Boundary terms in a cluster bound for the spinless t–V model on the triangular lattice at n = 1/2

Spinless fermions move on an infinite two-dimensional lattice. The bond vectors, in the lattice basis, are (1,0), (0,1), (1,1). Each site has six bonds.

  H = Σ_bonds [−t T_ij + V q_i q_j],

with T_ij = c†_i c_j + h.c. and q_i = n_i − ½. Here t = 1 and V = 1. There are n = 1/2 fermions per site, and e is the ground-state energy per site.

Take the cluster 00 01 02 10 11 12 22, with sites numbered 1 to 7 in that order. Sites are named by position, so 10 is the site at (1,0). Which equalities between the means of equivalent operators raise its lower bound on e most, once the weights of H's own terms are optimized?

Bounds are rounded outwards (lower ones down, upper ones up). Gaps and percentages come from the printed numbers.

Averaging a ground state over the lattice's symmetries keeps its energy and gives equivalent terms equal means. So if a cluster operator h has the same total coefficient, for each type of term, as one cell of H − μ Σ q_i, then e = ⟨h⟩, which is at least the lowest level λ of h over all sectors of particle number. Each bound has its own best μ, and a cluster's means refer to a mixture of the lowest states of h with the right density. The cluster has the bonds 12 14 15 23 25 26 36 45 56 57 67. Equal weights give
  h = −(3/11)(T_12 + T_14 + T_15 + T_23 + T_25 + T_26 + T_36 + T_45 + T_56 + T_57 + T_67) + (3/11)(q_1 q_2 + q_1 q_4 + q_1 q_5 + q_2 q_3 + q_2 q_5 + q_2 q_6 + q_3 q_6 + q_4 q_5 + q_5 q_6 + q_5 q_7 + q_6 q_7) − μ[(1/7)(q_1 + q_2 + q_3 + q_4 + q_5 + q_6 + q_7)],
and e ≥ −1.5654 at μ ≈ 1.10. The largest sector has 35 states. Some of the means that should agree are (uncertified)
  T_12 0.542, T_14 0.504, T_15 0.450, T_23 0.522, T_25 0.200, T_26 0.303, T_36 0.555, T_45 0.434, T_56 0.313, T_57 0.588, T_67 0.601;
  q_1 q_2 −0.089, q_1 q_4 −0.084, q_1 q_5 −0.044, q_2 q_3 −0.077, q_2 q_5 −0.022, q_2 q_6 −0.029, q_3 q_6 −0.092, q_4 q_5 −0.070, q_5 q_6 −0.012, q_5 q_7 −0.104, q_6 q_7 −0.105;
  q_1 −0.050, q_2 0.026, q_3 0.061, q_4 0.099, q_5 −0.131, q_6 −0.106, q_7 0.100.
The optimized weights, at μ = 1.66, round to
  h = −0.29 T_12 − 0.21 T_14 − 0.29 T_15 − 0.28 T_23 − 0.55 T_25 − 0.41 T_26 − 0.23 T_36 − 0.29 T_45 − 0.36 T_56 − 0.05 T_57 − 0.04 T_67 + 0.19 q_1 q_2 + 0.03 q_1 q_4 + 0.48 q_1 q_5 + 0.04 q_2 q_3 + 0.49 q_2 q_5 + 0.32 q_2 q_6 + 0.12 q_3 q_6 + 0.08 q_4 q_5 + 0.62 q_5 q_6 + 0.37 q_5 q_7 + 0.26 q_6 q_7 − 0.21 q_1 − 0.43 q_2 − 0.09 q_3 − 0.07 q_4 − 0.48 q_5 − 0.33 q_6 − 0.05 q_7.
With 0, 1, 2, … fermions the lowest levels are about 1.58, −0.65, −1.29, −1.416, −1.413, −1.396, −1.10, −0.08. The proved minimum gives e ≥ −1.4156. A separate certificate, not shown, has less rounded coefficients, and its own minimum over all particle numbers gives −1.4144.

Upper bounds come from trial states. Uncorrelated sites, filled at random, have energy 0. A Hartree–Fock state with about equal densities on all sites gives e ≤ −1.0695. Separate strips holding 8/9 of the bonds, in matrix-product states of bond dimension 50, give e ≤ −0.9882. A gap is the distance from a lower bound to −1.0695, relative to the energy 1.0695 gained over the uncorrelated sites.

If operators F and G are equivalent in the lattice, a multiple of F − G may be added to h, and the best one forces ⟨F⟩ = ⟨G⟩. For the five types of operator whose means disagree most, among simple ones on up to three orbitals, imposing just the most violated relation gives
  T_47 − T_16, with mean 0.511: e ≥ −1.3796;
  T_13 − T_37, with mean 0.317: e ≥ −1.3993;
  q_6 T_12 − q_7 T_45, with mean 0.136: e ≥ −1.3990;
  q_7 T_14 − q_1 T_67, with mean 0.120: e ≥ −1.4047;
  q_6 T_13 − q_4 T_17, with mean 0.110: e ≥ −1.4048.
Each step below makes such trials and keeps the best, reoptimizing all coefficients. An arrow is a translation, and ~ another symmetry.
step | F | G | their sites | ⟨F⟩, ⟨G⟩ before | both after | lower bound | its rise as a share of the starting gap
1 | T_47 | T_16 | 10 22 → 00 12 | 0.056, −0.455 | −0.308 | −1.3796 | 10%
2 | T_46 | T_37 | 10 12 ~ 02 22 | −0.213, −0.546 | −0.298 | −1.3635 | 4.7%
3 | T_24 | T_27 | 01 10 ~ 01 22 | −0.147, −0.307 | −0.208 | −1.3539 | 2.8%
4 | T_13 | T_17 | 00 02 ~ 00 22 | −0.172, −0.387 | −0.293 | −1.3483 | 1.6%
5 | q_7 T_15 | q_6 T_45 | 22 00 11 ~ 12 10 11 | 0.115, 0.025 | 0.046 | −1.3449 | 1.0%
6 | T_24 | T_35 | 01 10 → 02 11 | −0.192, −0.266 | −0.225 | −1.3420 | 0.8%
7 | q_3 T_26 | q_6 T_57 | 02 01 12 → 12 11 22 | −0.049, −0.098 | −0.068 | −1.3387 | 1.0%
8 | q_6 T_27 | q_5 T_47 | 12 01 22 ~ 11 10 22 | −0.043, −0.088 | −0.052 | −1.3365 | 0.6%
9 | q_4 T_67 | q_1 T_67 | 10 12 22 ~ 00 12 22 | 0.007, −0.078 | −0.050 | −1.3344 | 0.6%

At step 7 the largest mismatch, 0.071 between q_3 T_15 and q_7 T_23, would have gained 0.0006, against 0.0033 for the one kept.

Optimizing the weights of H's terms imposes 26 relations and gives −1.4144. Whole families add to that:
family | more relations | lower bound | share of that gap closed
+ T_ij | 7 | −1.3448 | 20%
+ q_k q_i q_j | 26 | −1.3878 | 7.7%
+ q_i q_j | 7 | −1.3975 | 4.9%
+ the families on up to two orbitals together | 14 | −1.3427 | 21%
The single families' largest mismatches at the optimized weights are T_47 0.056 against T_16 −0.455; q_4 q_5 q_7 0.005 against q_1 q_2 q_6 −0.021; q_4 q_7 0.022 against q_1 q_6 −0.040.

Result: −1.3344 ≤ e ≤ −1.0695, a gap of 25%. The lower bound comes from step 9, by a separate certificate that is not shown.